A two-dimensional donor in a disc with a magnetic field and a flux line: hypervirial bounds

In effective atomic units, H = ½(−i∇ + A)² − 1/r acts in the 2D continuum region r < 4, with ψ = 0 at r = 4. The vector potential A_φ = 0.05r + (1/3)/r describes a uniform field B = 0.1 and a line of 1/3 flux quanta at the centre. States go as e^(imφ). The wave function is regular at r = 0. Use moments of the density to locate E, the lowest level with m = −2, and its force on the wall at r = R = 4, meaning −∂E/∂R at fixed potential. Levels are counted within that sector.

Bounds, including intermediate ones, are rounded outwards (lower ones down, upper ones up), and the e at which the search starts is rounded down. Gaps come from the printed numbers.

Here ½(m/r + A_φ)² = (25/18)/r² − 1/12 + 0.00125r², so the kinetic energy has angular momentum 5/3. With r = 4x and e = 32E, u = √r × (radial function) obeys −u″ + Qu = eu, where Q = (91/36)/x² − 8/x − 8/3 + (16/25)x². Let ∫u² dx = 1 and w = u′(1)². For g(0) = 0, the commutator with g∂ + ∂g gives ⟨Dg⟩ = g(1)w, where Dg = ½g‴ + 2(e − Q)g′ − Q′g. So
  g = x: w = 2e + 8⟨1/x⟩ + 16/3 − (64/25)⟨x²⟩
  g = x²: w = 4e⟨x⟩ − (91/18)⟨1/x⟩ + 24 + (32/3)⟨x⟩ − (96/25)⟨x³⟩
  g = x³: w = 6e⟨x²⟩ − 64/9 + 40⟨x⟩ + 16⟨x²⟩ − (128/25)⟨x⁴⟩
  g = x⁴: w = 8e⟨x³⟩ − (19/6)⟨x⟩ + 56⟨x²⟩ + (64/3)⟨x³⟩ − (32/5)⟨x⁵⟩
  g = x⁵: w = 10e⟨x⁴⟩ + (88/9)⟨x²⟩ + 72⟨x³⟩ + (80/3)⟨x⁴⟩ − (192/25)⟨x⁶⟩
  g = x⁶: w = 12e⟨x⁵⟩ + (625/18)⟨x³⟩ + 88⟨x⁴⟩ + 32⟨x⁵⟩ − (224/25)⟨x⁷⟩
  g = x⁷: w = 14e⟨x⁶⟩ + (224/3)⟨x⁴⟩ + 104⟨x⁵⟩ + (112/3)⟨x⁶⟩ − (256/25)⟨x⁸⟩
  g = x⁸: w = 16e⟨x⁷⟩ + (2387/18)⟨x⁵⟩ + 120⟨x⁶⟩ + (128/3)⟨x⁷⟩ − (288/25)⟨x⁹⟩
If Dg > 0 inside and g(1) ≤ 0, the two sides have opposite signs, so no level has that e. Dg is linear in e, so checking two energies excludes all between. The windows below are placed knowing the levels, from local-energy bounds.

The terms −1/12 + 0.00125r² are at least −1/12. Removing the wall at r = 4 lowers every level, to the Coulomb level n = 5/3 + 1/2 = 13/6, so E ≥ −1²/(2·(13/6)²) − 1/12 ≥ −0.1899. The search therefore starts at e = −7.

g = x − 3x² + 2x³ has g(1) = 0 and
  x·Dg = e(2x − 12x² + 12x³) + 139/6 − (728/9)x + 48x² + (736/25)x³ + (288/25)x⁴ − (256/25)x⁵.
At e = −7 that is 139/6 − (854/9)x + 132x² − (1364/25)x³ + (288/25)x⁴ − (256/25)x⁵, which stays above 2.2 on 0 < x < 1, coming closest near x = 0.51.
At e = −4 that is 139/6 − (800/9)x + 96x² − (464/25)x³ + (288/25)x⁴ − (256/25)x⁵, which stays above 0.73 on 0 < x < 1, coming closest near x = 0.53.
This excludes −7 ≤ e ≤ −4.

g = 4x + 6x² − 33x³ + 23x⁴ has g(1) = 0 and
  x·Dg = e(8x + 24x² − 198x³ + 184x⁴) + 5/3 + 400x − (7973/6)x² + (18744/25)x³ + (35072/75)x⁴ + (4224/25)x⁵ − (736/5)x⁶.
At e = −4 that is 5/3 + 368x − (8549/6)x² + (38544/25)x³ − (20128/75)x⁴ + (4224/25)x⁵ − (736/5)x⁶, which stays above 1.6 on 0 < x < 1, coming closest near x = 0.
At e = −2 that is 5/3 + 384x − (8261/6)x² + (28644/25)x³ + (7472/75)x⁴ + (4224/25)x⁵ − (736/5)x⁶, which stays above 0.52 on 0 < x < 1, coming closest near x = 0.54.
This excludes −4 ≤ e ≤ −2.

g = x + x² − 56x³ + 144x⁴ − 328x⁶ + 347x⁷ − 109x⁸ has g(1) = 0 and
  x·Dg = e(2x + 4x² − 336x³ + 1152x⁴ − 3936x⁶ + 4858x⁷ − 1744x⁸) + 53/18 + (3848/9)x − (8056/3)x² + (179136/25)x³ − (1872164/225)x⁴ − (200096/75)x⁵ + (919421/90)x⁶ − (376/3)x⁷ − (128384/75)x⁸ − (88832/25)x⁹ + (31392/25)x¹⁰.
At e = 16 that is 53/18 + (4136/9)x − (7864/3)x² + (44736/25)x³ + (2275036/225)x⁴ − (200096/75)x⁵ − (4748419/90)x⁶ + (232808/3)x⁷ − (2221184/75)x⁸ − (88832/25)x⁹ + (31392/25)x¹⁰, which stays above 0.99 on 0 < x < 1, coming closest near x = 0.73.
At e = 19 that is 53/18 + (4190/9)x − (7828/3)x² + (19536/25)x³ + (3052636/225)x⁴ − (200096/75)x⁵ − (5811139/90)x⁶ + (276530/3)x⁷ − (2613584/75)x⁸ − (88832/25)x⁹ + (31392/25)x¹⁰, which stays above 1.1 on 0 < x < 1, coming closest near x = 0.76.
This excludes 16 ≤ e ≤ 19.

Local-energy bounds show that the lowest level is the only one between e = −2 and 16, with the next Δ ≈ 37.5 higher. For each degree of g, linear programs extend chains of excluded windows inwards from those two values until the steps become small, each aimed part of the way to the known level and checked exactly. On what is left, any g with g(1) = 1 puts w between the extremes of Dg.
degree | new windows | e ≥ | e ≤ | gap/Δ | w ≥ | w ≤ | seconds
4 | 0 | −2 | 16 | 0.48 | 15 | 55 | 0.07
6 | 1 | −1 | 16 | 0.45 | 19 | 54 | 0.1
8 | 14 | 4.3 | 6.3 | 0.053 | 29.0 | 33.0 | 0.4
10 | 20 | 4.6745 | 4.6801 | 1.5e-4 | 29.643 | 29.656 | 0.6
12 | 12 | 4.67648 | 4.67703 | 1.5e-5 | 29.6474 | 29.6486 | 0.6
The best of these give 0.146140 ≤ E ≤ 0.146158, and the force w/(2R³) = w/128 lies between 0.2316203 and 0.2316297.

The eigenfunction has e ≈ 4.677, ⟨1/x⟩ ≈ 1.9795, ⟨x⟩ ≈ 0.56184 and ⟨x²⟩ ≈ 0.34163 (uncertified), so the first relation reads w ≈ 9.354 + 15.836 + 5.333 − 0.875 ≈ 29.6.